Eight impenetrable particles of unequal masses

Point particles of masses 3, 1, 4, 6, 4, 3, 4 and 6 keep that order in a hard box of length 1. H = −Σ(1/mᵢ)∂ᵢ², and ψ vanishes at every contact, so this is a billiard in an 8-simplex. Bound its ground energy E, in units of π².

Bounds are rounded outwards (lower ones down, upper ones up). Percentages come from the printed bounds.

Equal masses m are free fermions with E = 204/m, and adding mass lowers E, so 34 ≤ E ≤ 204.

Let s₀, …, s₈ be the gaps. Their product φ is positive, and its local energy Hφ/φ, whose minimum is a lower bound (Barta), is 2/(3s₀s₁) + 2/(s₁s₂) + 1/(2s₂s₃) + 1/(3s₃s₄) + 1/(2s₄s₅) + 2/(3s₅s₆) + 1/(2s₆s₇) + 1/(3s₇s₈). Apply AM–GM with the weights (6, 8, 4, 4, 4, 5, 4, 5)/40. The resulting monomial is least at s = (6, 14, 12, 8, 8, 9, 9, 9, 5)/80, so π²E ≥ 8×40³/(5⁵·6⁶·8²⁴·9²⁷·12¹²·14¹⁴·15⁵·16¹²·18⁶·24⁴·30⁵)^(1/40), or E ≥ 38.08.

Dropping the kinetic energy of every (k + 1)-th particle turns it into a wall that may stand anywhere. A block between walls costs e/length², and by Hölder the blocks together cost at least (Σ∛e)³. Unequal blocks are triangles and tetrahedra, certified by finite elements. Their e and all cube roots are rounded down.

k | frozen particles | blocks' masses and e | cost
1 | 1, 3, 5, 7 | (1) 1; (6) 1/6; (3) 1/3; (6) 1/6 | (1 + 0.550 + 0.693 + 0.550)³ ≥ 21.78
1 | 2, 4, 6, 8 | (3) 1/3; (4) 1/4; (4) 1/4; (4) 1/4 | (0.693 + 0.629 + 0.629 + 0.629)³ ≥ 17.17
2 | 1, 4, 7 | (1, 4) 2.812; (4, 3) 1.450; (6) 1/6 | (1.411 + 1.131 + 0.550)³ ≥ 29.56
2 | 2, 5, 8 | (3) 1/3; (4, 6) 1.031; (3, 4) 1.450 | (0.693 + 1.010 + 1.131)³ ≥ 22.76
2 | 3, 6 | (3, 1) 3.111; (6, 4) 1.031; (4, 6) 1.031 | (1.459 + 1.010 + 1.010)³ ≥ 42.10
3 | 1, 5 | (1, 4, 6) 5.678; (3, 4, 6) 3.419 | (1.784 + 1.506)³ ≥ 35.61
3 | 2, 6 | (3) 1/3; (4, 6, 4) 3.132; (4, 6) 1.031 | (0.693 + 1.463 + 1.010)³ ≥ 31.73
3 | 3, 7 | (3, 1) 3.111; (6, 4, 3) 3.419; (6) 1/6 | (1.459 + 1.506 + 0.550)³ ≥ 43.42
3 | 4, 8 | (3, 1, 4) 6.515; (4, 3, 4) 3.835 | (1.867 + 1.565)³ ≥ 40.42

Each particle moves in k of its k + 1 rows, so E ≥ 21.78 + 17.17 ≥ 38.95, E ≥ (29.56 + 22.76 + 42.10)/2 ≥ 47.21 and E ≥ (35.61 + 31.73 + 43.42 + 40.42)/3 ≥ 50.39. From above, try Πsᵃ, with a power a for each gap.

gap | adjacent Σ1/m | a | Σ(1/m)/(2a − 1) | mean s
s₀ | 1/3 | 5/4 | 2/9 | 3.5/35 = 0.100
s₁ | 1/3 + 1 = 4/3 | 2 | 4/9 | 5/35 = 0.143
s₂ | 1 + 1/4 = 5/4 | 2 | 5/12 | 5/35 = 0.143
s₃ | 1/4 + 1/6 = 5/12 | 5/4 | 5/18 | 3.5/35 = 0.100
s₄ | 1/6 + 1/4 = 5/12 | 5/4 | 5/18 | 3.5/35 = 0.100
s₅ | 1/4 + 1/3 = 7/12 | 3/2 | 7/24 | 4/35 = 0.114
s₆ | 1/3 + 1/4 = 7/12 | 3/2 | 7/24 | 4/35 = 0.114
s₇ | 1/4 + 1/6 = 5/12 | 5/4 | 5/18 | 3.5/35 = 0.100
s₈ | 1/6 | 1 | 1/6 | 3/35 = 0.086

With Σ(2a + 1) = 35 and the fourth column's sum, Dirichlet's integral gives π²E ≤ 34×33×(8/3)/4. A polynomial factor improves on it:

degree | terms | E ≤ | excess over 50.39 | time
0 | 1 | 75.79 | 50% | 6 ms
1 | 9 | 75.22 | 49% | 7 ms
2 | 45 | 69.12 | 37% | 10 ms
3 | 165 | 67.69 | 34% | 50 ms

So 50.39 ≤ E ≤ 67.69, where the lower bound is that of k = 3. The last trial state has the mean gaps (0.095, 0.150, 0.148, 0.103, 0.102, 0.113, 0.113, 0.100, 0.076).